Exact dimer ground states of a spin-(½, ½, 1, 1) chain with two dimers per cell

Each cell n ∈ ℤ has spins aₙ, bₙ, cₙ and dₙ of lengths ½, ½, 1 and 1 (ħ = 1), in that order. With Tₙ = aₙ + bₙ and Uₙ = cₙ + dₙ,

H = D + λV, D = Σₙ [0.5 Tₙ² + 0.5 Uₙ²], V = Σₙ [dₙ·Tₙ₊₁ + 2 dₙ·Uₙ₊₁ − aₙ·Uₙ + bₙ·Uₙ].

Singlets on these dimers have energy 0. Bracket the range −λ₋ ≤ λ ≤ λ₊ in which no state is lower.

Bounds are rounded outwards (lower ones down, upper ones up), but values after ≈ are rounded to the nearest. Percentages come from the printed bounds.

If C is a spin, or a sum of spins, outside a dimer of total spin T, and has length at most ℓ, then −r T²/2 ≤ C·T ≤ ℓ T²/2, with r = 1 for ℓ = ½ and ℓ + 1 otherwise, the triplet being the worst case. H ≥ 0 as long as each dimer's term in D pays for its terms in λV.

For λ > 0, the terms of V, grouped by dimer, obey dₙ₋₁·Tₙ ≥ −2 Tₙ²/2 and (dₙ₋₁ + bₙ)·Uₙ + dₙ₋₁·Uₙ − aₙ·Uₙ ≥ −(5/2 + 2 + 1/2) Uₙ²/2, so λ₊ ≥ 1/5. H is also the sum of the translates of

0.5 T₂² + 0.125 U₁² + 0.375 U₂² + λ[d₁·T₂ + 2 d₁·U₂ − a₂·U₂ + b₂·U₂],

which on c₁…d₂ first turns negative at |λ| = 0.3821 for total spin 0, 0.2481 for 1, 0.3512 for 2 and 0.5197 for 3 (and no sooner for any other), so λ₊ ≥ 0.248.

Any state with ⟨λV⟩ < 0 wins once |λ| > ⟨D⟩/|⟨V⟩|. Trial states that gained little or nothing are left out. As a product state that repeats every cell, couple a₁ with b₁ to a singlet, so that ⟨a₁·b₁⟩ = −3/4; couple d₁ with c₂ to a singlet, so that ⟨d₁·c₂⟩ = −2. Per cell this has ⟨D⟩ = 2 and ⟨V⟩ = −4, so λ₊ ≤ 1/2. The best state of a finite run, with singlets elsewhere, gives λ₊ ≤ 0.4185 on c₁…d₂ (total spin 1) and 0.4015 on a₁…d₂ (1). Matrix-product states of bond dimension χ give λ₊ ≤ 1.1620/3.2006 ≤ 0.3631 (χ = 4), 0.8578/2.6637 ≤ 0.3221 (χ = 8) and 0.7666/2.4644 ≤ 0.3111 (χ = 16). The shares printed above for c₁…d₂ are rounded, so its optimized bound below is higher. Sharing each term among its copies in a cluster, equally or optimally, gives these lower bounds on λ₊:

best cluster tried of each length | equal shares | optimized | short of 0.3111 by | time
d₁…d₂ | 0.229 | 0.229 | 26% | 0.04 s
c₁…d₂ | 0.222 | 0.249 | 20% | 0.05 s
b₁…d₂ | 0.223 | 0.249 | 20% | 0.08 s
a₁…d₂ | 0.232 | 0.254 | 18% | 0.2 s
d₁…d₃ | 0.229 | 0.290 | 6.8% | 2 s
d₁…a₄ | 0.229 | 0.290 | 6.8% | 10 s

So 0.29 ≤ λ₊ ≤ 0.3111. The lower bound comes from the row d₁…d₃, and the upper from the state with χ = 16, by separate certificates that are not printed.

For λ < 0, the terms of −V, grouped by dimer, obey −dₙ₋₁·Tₙ ≥ −Tₙ²/2 and aₙ·Uₙ − (dₙ₋₁ + bₙ)·Uₙ − dₙ₋₁·Uₙ ≥ −(1 + 3/2 + 1) Uₙ²/2, so λ₋ ≥ 2/7. H is also the sum of the translates of

0.5 T₂² + 0.5 U₂² + λ[d₁·T₂ + 2 d₁·U₂ − a₂·U₂ + b₂·U₂],

which on d₁…d₂ first turns negative at |λ| = 2.2442 for total spin 1, 0.3894 for 2, 0.5345 for 3 and 0.8000 for 4 (and no sooner for any other), so λ₋ ≥ 0.389.

As a product state that repeats every cell, couple b₁ + c₁ (spin 3/2) with a₁ to total spin 1, pointing up, so that ⟨a₁·b₁⟩ = −5/12, ⟨a₁·c₁⟩ = −5/6, ⟨bᶻ₁⟩ = 5/12, ⟨cᶻ₁⟩ = 5/6 and ⟨aᶻ₁⟩ = −1/4; point d₁ up. Per cell this has ⟨D⟩ = 19/6 and ⟨V⟩ = 35/6, so λ₋ ≤ 19/35 ≈ 0.5429. Finite runs give λ₋ ≤ 0.5075 on c₁…d₂ (total spin 1) and 0.4897 on a₁…d₂ (1). Matrix-product states give λ₋ ≤ 1.6406/3.5063 ≤ 0.468 (χ = 4), 0.9028/2.1014 ≤ 0.4297 (χ = 8), 0.7865/1.8519 ≤ 0.4247 (χ = 16) and 0.7662/1.8081 ≤ 0.4238 (χ = 32). Clusters give these lower bounds on λ₋:

best cluster tried of each length | equal shares | optimized | short of 0.4238 by | time
d₁…d₂ | 0.389 | 0.389 | 8.2% | 0.03 s
d₁…a₃ | 0.389 | 0.389 | 8.2% | 0.04 s
d₁…b₃ | 0.360 | 0.389 | 8.2% | 0.06 s
a₁…d₂ | 0.303 | 0.398 | 6.1% | 0.2 s
d₁…d₃ | 0.389 | 0.402 | 5.1% | 1 s
d₁…a₄ | 0.389 | 0.402 | 5.1% | 10 s

So 0.402 ≤ λ₋ ≤ 0.4238. The lower bound comes from the row d₁…d₃, and the upper from the state with χ = 32, by separate certificates that are not printed.